A particle in a convex quadrilateral

The vertices are A(0, 0), B(9, 0), C(4, 3) and D(1, 2). Bound the lowest eigenvalue λ of the continuum −∇² with hard walls.

Bounds are rounded outwards (lower ones down, upper ones up), and mean energies are rounded up. Gaps and errors come from the printed bounds.

Each side has a linear function d that vanishes on it, and a point's distance from it is d/|∇d|.

side | function | length | value at (7/2, 3/2) | length/distance
AB | d₁ = y | 9 | 3/2 | 6
BC | d₂ = 27 − 3x − 5y | √34 | 9 | 34/9
CD | d₃ = x + 5 − 3y | √10 | 4 | 5/2
DA | d₄ = 2x − y | √5 | 11/2 | 10/11

The area is S = 16, the perimeter P = 20.229, and the last column adds up to Q = 13.187. As 14d₁ + d₂ + 3d₃ = 42, the inradius is R ≤ 42/(14 + √34 + 3√10) ≤ 1.433. With j = 2.4048255… the first zero of J₀, the classical inequalities for convex regions give:

name | inequality | bound
Hersch | λ ≥ (π/2R)² | 1.201
Makai | λ ≥ (πP/4S)² | 0.9860
Faber–Krahn | λ ≥ πj²/S | 1.135
Pólya–Szegő | λ ≤ j²Q/2S | 2.384
Pólya | λ ≤ (πP/2S)² | 3.945

Next, |∇ψ|² = (1/10)(∂xψ − 3∂yψ)² + (1/10)(3∂xψ + ∂yψ)². The longest chords in these directions are 1×(1, −3) (between C and (5, 0)) and (27/14)×(3, 1) (between A and (81/14, 27/14)). On a chord t×v, the squared derivative along v costs at least π²/t², so λ ≥ π²(1/10 + 98/3645) ≥ 1.252.

Barta's bound is the infimum of −∇²φ/φ for a positive φ. With φ = d₁ d₂^0.6 d₃^0.6 d₄^0.4 that ratio is

8.16/d₂² + 2.4/d₃² + 1.2/d₄² + 6/(d₁d₂) + 3.6/(d₁d₃) + 0.8/(d₁d₄) − 8.64/(d₂d₃) + 0.48/(d₂d₄) − 2.4/(d₃d₄).

Exact Bernstein coefficients on 21 triangles show it to be at least 1.08. At (3.6, 1.6), where d = (1.6, 8.2, 3.8, 5.6), it is 1.085. This bound is below Hersch's.

Crouzeix–Raviart elements prove λ₂ ≥ 2.93, so Temple's bound is mean − variance/(2.93 − mean). The trial states are d₁d₂d₃d₄ times a polynomial. The mean energy and variance below belong to the polynomial that is best for Temple, and Rayleigh's upper bound has its own.

degree | terms | mean | variance | Temple | Rayleigh | gap/Rayleigh | time
0 | 1 | 2.776 | 9.48 | no bound | 2.776 | – | 5 ms
1 | 3 | 2.010 | 1.515 | 0.363 | 1.957 | 81% | 6 ms
2 | 6 | 1.867 | 0.572 | 1.328 | 1.830 | 27% | 8 ms
4 | 15 | 1.825 | 0.2542 | 1.594 | 1.798 | 11% | 10 ms
6 | 28 | 1.866 | 0.210 | 1.668 | 1.794 | 7.0% | 20 ms
8 | 45 | 1.864 | 0.172 | 1.702 | 1.79250 | 5.0% | 30 ms

Lehmann–Goerisch with 496 quintic finite-element functions gives 1.791999 ≤ λ ≤ 1.792004. Measured from the latter, Temple's error at degree 8 is about 180 times Rayleigh's. At D, with 135.0°, ψ grows as r^1.33, but these polynomials as r².